Two qubits, and one mode with transverse coupling

With Pauli matrices X, Y, Z and an untruncated oscillator a, in units of a's quantum,
H = 1.5(Z₁ + Z₂) + a†a + (X₁ − X₂)(a + a†).
Bound the ground energy E from below, by sums of squares and by constraints on the ground state's moments.

Bounds are rounded outwards (lower ones down, upper ones up). Gaps and percentages come from the printed numbers, unless stated otherwise.

H is real and commutes with Z₁Z₂(−1)^(a†a) and the relabelling (2 → 1, 1 → 2, a → −a). A Ritz state with up to 20 quanta gives E ≤ −4.60589, which is S ≈ 1.61 below the uncoupled level at −3.000. Dropping the square A†A with A = X₁ − X₂ + a leaves −2 + 1.5(Z₁ + Z₂) + 2X₁X₂, so E ≥ −5.6056, a gap of 0.62 S.

Any other squares A†A may be dropped too, if what remains acts on the qubits alone. Letting A combine a, a† and qubit operators of the same symmetry gives −4.7774, closing 83% of that gap. Further terms in A, the best pair first, with the runners-up in brackets:
X₁X₂a and X₁X₂a†: −4.6370, 97% closed (in their place, the pair with Z₁Z₂a would reach about −4.6944 and that with Y₁Y₂a −4.7044).

Pruned and rounded, such a certificate is H = R + Σ Qᵢⱼvᵢ†vⱼ, with Q positive semidefinite and given by its lower triangle:
v = (X₁ − X₂, X₁Z₂ − Z₁X₂, a, a†, X₁X₂a, X₁X₂a†),
Q = [1; 0.4, 0.16; 0.5, 0.2, 0.25; −0.5, −0.2, −0.25, 0.25; −0.5, −0.2, −0.25, 0.25, 0.25; −0.5, −0.2, −0.25, 0.25, 0.25, 0.25].
Expanding reproduces H's terms with oscillators, here up to adjoints and relabelling:
X₁a: 0.5 − 0.5 + 0.5 + 0.5 = 1
a†a: 0.25 + 0.25 + 0.25 + 0.25 = 1
iY₁a: 0.2 − 0.2 = 0
X₁Z₂a: 0.2 − 0.2 = 0
a²: −0.25 + 0.25 = 0
X₁X₂a²: −0.25 + 0.25 = 0
X₁X₂a†a: −2·0.25 + 2·0.25 = 0
What remains is R = −2.82 + 0.7(Z₁ + Z₂) + 1.5X₁X₂ + 0.32Y₁Y₂, whose lowest eigenvalue gives E ≥ −4.651. This short version closes 95% of the first gap.

Allowing every A that is linear in the oscillator is the same as minimizing ⟨H⟩ over moments of degree 2 with all ⟨A†A⟩ ≥ 0, and gives −4.6353. An eigenstate also has ⟨[H, O]⟩ = 0, which that optimum violates. Of the most violated cases, these four gain most, with shares from unrounded bounds:
[H, X₁Z₂a] = −Z₂ + iX₁Y₂ − X₁Z₂a + 3iY₁Z₂a + 2i(X₁Y₂a² + X₁Y₂a†a) has the mean −0.49. Imposed alone, it closes 34% of what is left.
[H, X₁X₂a²] = 2(X₁a − X₂a) − 2X₁X₂a² + 3i(X₁Y₂a² + Y₁X₂a²) has the mean −0.87. Imposed alone, it closes 16% of what is left.
[H, iY₁a] = −Z₁ + iY₁X₂ + 3X₁a − iY₁a − 2(Z₁a² + Z₁a†a) has the mean 0.49. Imposed alone, it closes 8.2% of what is left.
[H, X₁a] = −1 + X₁X₂ − X₁a + 3iY₁a has the mean −0.013. Imposed alone, it closes under 1% of what is left.
A ground state has ⟨O†[H, O]⟩ ≥ 0 as well, since O cannot lower its energy. One case limits the fourth moment:
O = a²: ⟨2(X₁a†²a − X₂a†²a) + 2a†²a²⟩ ≤ 0.

In the table O runs over the products whose commutator fits the degree, and ⟨Oᵢ†[H, Oⱼ]⟩ is a positive matrix.
constraints | moments | lower bound | gap/S | time
degree 2: squares | 19 | −4.6353 | 0.018 | 10 ms
and [H, O] | 19 | −4.6127 | 0.0042 | 10 ms
and O†[H, O] | 19 | −4.6118 | 0.0037 | 40 ms
degree 4: squares alone | 44 | −4.6353 | 0.018 | 40 ms
and O†[H, O] for O = a² | 44 | −4.6192 | 0.0083 | 30 ms
and [H, O] | 44 | −4.6083 | 0.0015 | 30 ms
and O†[H, O] | 44 | −4.60607* | 1.1e-4 | 0.1 s
*Proved, but the solver was too inaccurate to tell whether these constraints give more.
Squares of degree 4 alone gain nothing, as their quartic terms cannot cancel. The solver's residuals are bounded with the ground state's ‖aᵏψ‖ ≤ 2ᵏ, which follows from taking those powers for O. Maximizing ⟨H⟩ under the last row's constraints gives E ≤ −4.6020 with no trial state.

With ⟨H⟩ held below the Ritz bound, the sixth row encloses these moments of the equal mixture of ground states:
moment | first row's optimum (uncertified) | proved
⟨Z₁⟩ | −0.423 | [−0.43, −0.40]
⟨X₁a⟩ | −1.645 | [−1.68, −1.61]
⟨a²⟩ | 3.290 | [3.23, 3.35]
⟨a†a⟩ | 3.214 | [3.12, 3.29]